Weighted clusters for the spin-1/2 Heisenberg model in a field on the doubled simple cubic lattice, J = (1, 1), h = 3.5

Spins 1/2 sit on the infinite doubled simple cubic lattice (two copies, or layers, joined site by site). Its 3D cell has two sites (A1, A2), and A1(1,0,0) is A1 shifted by (1,0,0) cells. Each cell's seven bonds form two symmetry classes:
class 1, J₁ = 1: A1–A1(1,0,0), A1–A1(0,1,0), A1–A1(0,0,1), A2–A2(1,0,0), A2–A2(0,1,0), A2–A2(0,0,1) (in a layer, making separate nets)
class 2, J₂ = 1: A1–A2 (rungs, making dimers)
H = Σ J Sᵢ·Sⱼ − h Σ Sᶻᵢ counts each bond once, with h = 3.5 and ħ = 1. Bound the ground-state energy per site, e.

Bounds are rounded outwards (lower ones down, upper ones up), and a tiny safety margin can shift even round values. Gaps and percentages come from the printed numbers.

Let c₁, c₂ be the means of ⟨S·S⟩ over each class and m that of ⟨Sᶻ⟩ over the sites. Then e = 3c₁ + 0.5 c₂ − 3.5 m. Let each bond take the field 0.5 |J| from each end. One bond splits by its total Sᶻ, with levels −0.75, 0.25, −0.25, 0.75. Term by term, e ≥ −(7/2) × 0.75 = −2.6250.

Any state bounds e from above. These repeat a unit along the given cell vectors, perhaps with commuting or disjoint gates on top, so that interval arithmetic can evaluate them on the infinite lattice.
optimized unit | repeated by | e ≤
four unentangled spins | (1,1,0) (1,0,1) (0,1,1) | −1.3125 + 10⁻⁶
four spins with 14 commuting gates exp(−iθSᶻSᶻ), one a bond, in local axes | (1,1,0) (1,0,1) (0,1,1) | −1.3869
one 16-site cluster | (2,0,0) (0,2,0) (0,0,2) | −1.3586
one 16-site cluster joined by four 4-site gates | (2,0,0) (0,2,0) (0,0,2) | −1.3828

For Anderson's cluster bound, spread one cell's total couplings, 6 for c₁, 1 for c₂ and −7 for m, over the matching terms in a cluster, to make an operator W. Averaged over its symmetry copies, ⟨W⟩ = 2e in the ground state, so e ≥ λ/2 for its lowest eigenvalue λ. The weights can be tuned, and other terms added with weights that cancel over equivalent places, since neither changes that average. These are six of 40 clusters tried with tuned weights, each the best trade-off of bound and simplicity in its size range, except V, picked as a weaker contrast:
I, a class-1 square with one of its 20 neighbours: A1, A1(1,0,0), A1(1,1,0), A1(0,1,0), A2(0,1,0)
II, A1 with six of its seven neighbours: A1, A1(−1,0,0), A2, A1(0,1,0), A1(0,−1,0), A1(0,0,1), A1(0,0,−1)
III, A1 with its seven neighbours and one further site: A1, A1(−1,0,0), A1(1,0,0), A2, A1(0,1,0), A1(0,−1,0), A1(0,0,1), A1(0,0,−1), A2(1,0,0)
IV, A1 with its seven neighbours and four further sites: A1, A1(−1,0,0), A1(1,0,0), A2, A1(0,1,0), A1(0,−1,0), A1(0,0,1), A1(0,0,−1), A1(0,1,1), A1(0,1,−1), A1(0,−1,1), A1(0,−1,−1)
V, a square with four of its 20 neighbours and four further sites: A1, A2, A2(1,0,0), A1(1,0,0), A1(−1,0,0), A2(−1,0,0), A1(2,0,0), A2(2,0,0), A1(−2,0,0), A2(−2,0,0), A1(3,0,0), A2(3,0,0)
VI, a class-2 bond with its twelve neighbours: A1, A2, A1(1,0,0), A1(−1,0,0), A1(0,1,0), A1(0,−1,0), A1(0,0,1), A1(0,0,−1), A2(1,0,0), A2(−1,0,0), A2(0,1,0), A2(0,−1,0), A2(0,0,1), A2(0,0,−1)

The table has certified lower bounds on e, with the number of free weights in brackets. The gap is from a row's best bound to the best trial state's energy, relative to that energy's magnitude, 1.3869.
cluster | sites | bonds by class | equal weights | tuned weights | added pair terms | added three-site terms | gap | seconds
I | 5 | 4+1 | −1.9145 | −1.7233 (4) | −1.7169 (8) | −1.7169 (15) | 24% | 0.3
II | 7 | 5+1 | −2.4181 | −1.5425 (4) | −1.5425 (10) | −1.5425 (26) | 11% | 1
III | 9 | 7+2 | −2.2100 | −1.4995 (9) | −1.4838 (29) | −1.4801 (95) | 6.7% | 7
IV | 12 | 14+1 | −1.8339 | −1.4902 (6) | −1.4671 (20) | −1.4613 (73) | 5.4% | 16
V | 12 | 10+6 | −1.7849 | −1.6717 (6) | −1.6691 (26) | −1.6685 (142) | 20% | 20
VI | 14 | 12+7 | −2.1466 | −1.4794 (2) | −1.4686 (4) | not run | 5.9% | 9
On IV, tuned weights close 77% of the gap from −1.8339, added pair terms 5.2% and added three-site terms 1.3%. The 9 sites of III beat the 12 of V by 0.1884.

Number the sites of VI from 1 to 14. Each row's terms share its weight evenly.
for | terms | equal weight | mean in a ground state of that W | tuned weight
c₁ | 1–3, 1–4, 1–5, 1–6, 1–7, 1–8, 2–9, 2–10, 2–11, 2–12, 2–13, 2–14 | 6 | −0.332 | 6
c₂ | 1–2 | 1/7 | 0.090 | 1
c₂ | 3–9, 4–10, 5–11, 6–12, 7–13, 8–14 | 6/7 | 0.219 | 0
m | 1, 2 | −1 | −0.337 | −4.3
m | 3, 4, 5, 6, 7, 8, 9, 10, 11, 12, 13, 14 | −6 | 0.473 | −2.7
Equal weights let m be −0.337 on site 1 but 0.473 on the equivalent site 3. Tuning gives these two terms the weights −2.2 and −0.23, and both means become 0.214 in a mixture of the tuned W's lowest states. For total Sᶻ = 1, 2, 3, 4, 5, W's lowest levels are −2.8943, −2.9396, −2.9590, −2.9409, −2.8610, and no other sector goes below the least of them. With these rounded weights, interval Cholesky factorization proves W ≥ −2.9591, so e ≥ −1.4796. The table's −1.4794 comes from a separate certificate, with the weights tuned to seven decimals.

That optimum still tells apart operators that the lattice makes equivalent. Added terms equalize the set below, the best of up to four tried, using one of the two further free weights.
added terms | mean beforehand | weight
SˣSˣ + SʸSʸ on 1–2 | −0.185 | 1.7
SˣSˣ + SʸSʸ on 3–9, 4–10, 5–11, 6–12, 7–13, 8–14 | −0.204 | −1.7
The five earlier weights are now 6, −0.1, 1.1, −3.9, −3.1. With this rounding, W ≥ −2.9373, so e ≥ −1.4687, a gain of 0.0109. The table's −1.4686 comes from a separate certificate, with all four free weights tuned to seven decimals.

The best lower bound is the table's entry for IV with added three-site terms, whose certificate isn't printed. So −1.4613 ≤ e ≤ −1.3869, which is 0.0744 to 0.1488 below the unentangled state's −1.3125. Diagonalizing 16 sites with periods (1,2,0) (1,0,2) (1,−1,−1) gives an uncertified −1.0673, which the upper bound rules out for the infinite lattice.
uncertified mean | optimum of cluster IV | best trial state | difference × coefficient in e
c₁ | −0.1961 | −0.1746 | 0.0645
c₂ | −0.2108 | −0.1746 | 0.0181
m | 0.2193 | 0.2216 | −0.0081
The last column adds up to 0.0745, which differs from cluster IV's gap of 0.0744 owing to rounding.

Retuning cluster IV, without added terms, at other values of h gives these bounds, beside its uncertified means:
h | e ≥ | c₁ | c₂ | m
0.5 | −1.1321 | −0.32 | −0.32 | 0.03
1.5 | −1.1909 | −0.30 | −0.31 | 0.09
2.5 | −1.3100 | −0.26 | −0.28 | 0.15
4.5 | −1.7335 | −0.15 | −0.17 | 0.27
5.5 | −2.0422 | −0.06 | −0.07 | 0.33
7.5 | −2.8751 | 0.25 | 0.25 | 0.50
Used as a trial state at another h, the original ground state has energy e + (−m)(h − 3.5), which can't be below that row's bound. Since e ≤ −1.3869, h = 5.5 gives m ≤ (−2.0422 + 1.3869)/(−2) ≤ 0.328 and h = 1.5 gives m ≥ (−1.1909 + 1.3869)/2 ≥ 0.098.